A Delsarte–Yudin test of an eigenspace embedding of the Schläfli graph with all antipodes as a ground state of exp(−2r)/r on S⁵

N = 54 classical particles lie on the unit sphere in ℝ⁶, and r is the chord between two. The energy E sums exp(−2r)/r over all 1431 pairs, and E₀ is its minimum. The candidate is the vertices of the Schläfli graph, which is distance-regular with intersection array {16, 5; 1, 8}, projected on the eigenspace 4 of its adjacency matrix and normalized, together with their negatives.

Bounds are rounded outwards (lower ones down, upper ones up). Unlike other decimals, differences from a bound (also as percentages) use its printed value, and shares of the slack are rounded so that they add up.

A vertex has 16, 10 others at graph distances 1, 2. The eigenvalue equation for the inner products t_i at distance i reads 16t₁ = 4, 1 + 10t₁ + 5t₂ = 4t₁, so they are 1/4, −1/2. Their squares sum to 9/2 over all vertices, which confirms the dimension 27/(9/2) = 6. The negatives repeat each count with the opposite sign.

Write exp(−2r)/r as f(t), with t = x·y = 1 − r²/2. The zonal polynomials of S⁵ are P₁ = t, P₂ = (6t² − 1)/5, P₃ = (8t³ − 3t)/5, P₄ = (80t⁴ − 48t² + 3)/35, P₅ = (24t⁵ − 20t³ + 3t)/7, P₆ = (112t⁶ − 120t⁴ + 30t² − 1)/21, … Decimals are calculated from unrounded values, and then rounded.
t | partners n | f | P₂ | P₃ | P₄ | P₅
−1 | 1 | 0.00915782 | 1 | −1 | 1 | −1
−1/2 | 10 | 0.0180717 | 1/10 | 1/10 | −4/35 | 1/28
−1/4 | 16 | 0.0267713 | −1/8 | 1/8 | 1/112 | −59/896
1/4 | 16 | 0.0704944 | −1/8 | −1/8 | 1/112 | 59/896
1/2 | 10 | 0.135335 | 1/10 | −1/10 | −4/35 | −1/28
So E/N = ½ Σ n f = 1.54974. The candidate's structure factors S_k = 1 + Σ n P_k are S₁ = 0, S₂ = 0, S₃ = 0, S₄ = 0, S₅ = 0, S₆ = 27/8, so it's a 5-design. Any configuration's S_k are sums of squares, and for h = Σ c_k P_k,
2E/N = 54c₀ − h(1) + Σ n (f − h) + Σ_(k≥1) c_k S_k.
A bound needs h ≤ f and c₁, c₂, … ≥ 0.

In an ideal 5-design, the 53 partners would have Σt = −1, Σt² = 8, Σt³ = −1, Σt⁴ = 19/8, Σt⁵ = −1. Gauss quadrature puts them at the roots of 72t³ + 40t² − 17t − 5, that is at −0.7472, −0.2238, 0.4154, with weights 5.37, 26.25, 21.39. Let h touch f nearby. The divided differences of f at −3/4, −3/4, −1/5, −1/5, 2/5, 2/5 are
order 0: 0.0126761, 0.0126761, 0.0291261, 0.0291261, 0.102075, 0.102075
order 1: 0.017173, 0.0299091, 0.0497375, 0.121581, 0.271424
order 2: 0.0231565, 0.0360516, 0.119739, 0.249739
order 3: 0.0234456, 0.0727717, 0.216666
order 4: 0.0428923, 0.125126
order 5: 0.0715072
Newton's products expand as
t + 3/4 = 3/4 + P₁
(t + 3/4)² = 35/48 + (3/2) P₁ + (5/6) P₂
(t + 3/4)²(t + 1/5) = 19/48 + (99/80) P₁ + (17/12) P₂ + (5/8) P₃
(t + 3/4)²(t + 1/5)² = 137/480 + (399/400) P₁ + (721/480) P₂ + (19/16) P₃ + (7/16) P₄
(t + 3/4)²(t + 1/5)²(t − 2/5) = 5/96 + (4191/16000) P₁ + (44/75) P₂ + (1531/1920) P₃ + (21/32) P₄ + (7/24) P₅
So h = 0.0676879 + 0.142437 P₁ + 0.15889 P₂ + 0.122608 P₃ + 0.065692 P₄ + 0.0208563 P₅. The slack f − h = (t + 3/4)²(t + 1/5)²(t − 2/5)² f⁽⁶⁾(ξ)/720 is nonnegative, like every derivative of f. Hence E₀/N ≥ (54c₀ − h(1))/2 ≈ (54 × 0.0676879 − 0.578171)/2, and
1.5384 ≤ E₀/N ≤ 1.5498.

These bounds differ by 0.0114, which is 2.5% of the 0.461 saved over random positions. Of the slack, 12.4% comes from t = −1, 9.6% from t = −1/2, 1.0% from t = −1/4, 30.2% from t = 1/4 and 46.8% from t = 1/2. The candidate is not a ground state: numerical descent reaches a verified E/N ≤ 1.5459, which is below the candidate's E/N by 0.00384, or 34% of the gap. So 1.5384 ≤ E₀/N ≤ 1.5459.

Lower degrees give 1.06 (degree 1, contacts at −0.019), 1.28 (degree 2, contacts at −1, 0.135), 1.487 (degree 3, contacts at −0.443, 0.336) and 1.527 (degree 4, contacts at −1, −0.32, 0.391).